Glauber dynamics of a lattice gas on the two-leg ladder

Every site of the two-leg ladder (each site has 2 leg bonds and 1 rung bond) has a particle (●) or none (○). A configuration's weight has a factor 2 per leg bond with both ends occupied, 0 per rung bond with both ends occupied and 1/4 per particle. At rate 1 each site is redrawn given the rest. Bound the generator's least nonzero decay rate Δ, for all large periodic systems whose length is a multiple of 6 cells.

All bounds and ranges are rounded outwards (lower limits down, upper ones up). The percentage width comes from the printed bounds.

Dobrushin's bound. A one-site difference between two coupled copies heals at rate 1. It spreads to a neighbour no faster than its influence, the total variation by which it changes that neighbour's law. So Δ ≥ 1 − Σ influence. Throughout, outside neighbours are treated as independent, even if shared or adjacent, which only adds cases. A site's law, as one neighbour (the partner) changes, with one row for each value of its odds:
other neighbours | odds ●:○ without the partner | P(●) if the partner is ●, ○ | influence
leg bond:
leg ●, rung ● | 0:1 | 0, 0 | 0
leg ●, rung ○ | 1:2 | 1/2, 1/3 | 1/6
leg ○, rung ○ | 1:4 | 1/3, 1/5 | 2/15
rung bond:
leg ●● | 1:1 | 0, 1/2 | 1/2
leg ●○ | 1:2 | 0, 1/3 | 1/3
leg ○○ | 1:4 | 0, 1/5 | 1/5
Here 1 − (2·1/6 + 1·1/2) gives Δ ≥ 1/6.

Pairs. Minus the generator is a sum H of projectors hₓ = 1 − (conditional average over site x), which commute unless adjacent, so H² ≥ H + Σ{h,h′} over bonds. Also {h,h′} ≥ −c(h + h′), with c the two sites' maximal correlation given the rest. The largest distinct values:
bond | their odds without each other | joint weights | c²
leg | 1:2, 1:2 | [[1,1], [1,2]] | 1²/(2·3·2·3) = 1/36
rung | 1:1, 1:1 | [[0,1], [1,1]] | 1²/(1·2·1·2) = 1/4
So the largest c on each bond equals the largest influence, and this gains nothing on Dobrushin.

The coefficient of h may depend on the other sites, which h leaves alone. An exact check shows {h,h′} + ah + a′h′ ≥ 0 with these a, listed by the site's odds without its partner, for partner ●, ○ (a dash where h vanishes):
leg bond: 1:2 → 0.06, 0.27; 1:4 → 0.02, 0.21
rung bond: 1:1 → –, 0.51; 1:2 → –, 0.34; 1:4 → –, 0.21
Over its bonds, a site's a add up to 2·0.06 + 0.51 = 0.63 amid leg ●●, rung ○; 0.27 + 0.02 + 0.34 = 0.63 amid leg ●○, rung ○; 2·0.21 + 0.21 = 0.63 amid leg ○○, rung ○. The largest possible sum is 0.63, so Δ ≥ 0.37.

Clusters. A semidefinite program shares the products in H² among the bonds and the connected sets of k sites, so that each set's Σb{h,h′} + Σah is ≥ 0 for every boundary. Then Δ ≥ 1 − Σa, summed over the sets that contain a site.
k | shapes | boundary cases | Δ ≥ (each a constant) | Δ ≥ (each a depends on the neighbours) | unknowns in the latter | seconds
2 | 2 | 11 | 0.166 | 0.387 | 7 | 0.01
3 | 2 | 40 | 0.281 | 0.452 | 30 | 0.04
4 | 5 | 113 | 0.373 | 0.497 | 73 | 0.2
5 | 6 | 316 | 0.428 | 0.505 | 158 | 2
Without the positive products of non-neighbours, k = 5 gives 0.495.

Upper bound. Δ ≤ ⟨H²⟩/⟨H⟩ for any test function. Take Σεₓuₓ, with u = 1, 0 on ●, ○ and ε changing sign across rung bonds only. With dₓ = hₓuₓ, the ratio is 1 + 2Σ_bonds Re(ε*ε′)⟨dd′⟩/Σ_sites |ε|²⟨d²⟩. Each average lies between its extremes over all boundary conditions of a surrounding patch:
patch | ⟨d²⟩ | ⟨dd′⟩ leg | ⟨dd′⟩ rung | Δ ≤
6 sites (0.01 s) | 0.137 to 0.161 | −0.0205 to −0.0111 | 0.0351 to 0.0392 | 0.645
10 sites (0.02 s) | 0.145 to 0.15 | −0.0178 to −0.0161 | 0.036 to 0.0365 | 0.546
14 sites (0.03 s) | 0.1469 to 0.1476 | −0.0174 to −0.017 | 0.03612 to 0.03617 | 0.525
20 sites (0.6 s) | 0.14718 to 0.14725 | −0.0173 to −0.01728 | 0.036131 to 0.036134 | 0.520
Per cell, the last is 1 + (−4·0.01728 − 2·0.036131)/(2·0.14725). So 0.505 ≤ Δ ≤ 0.520, a width of 2.9% of the upper bound.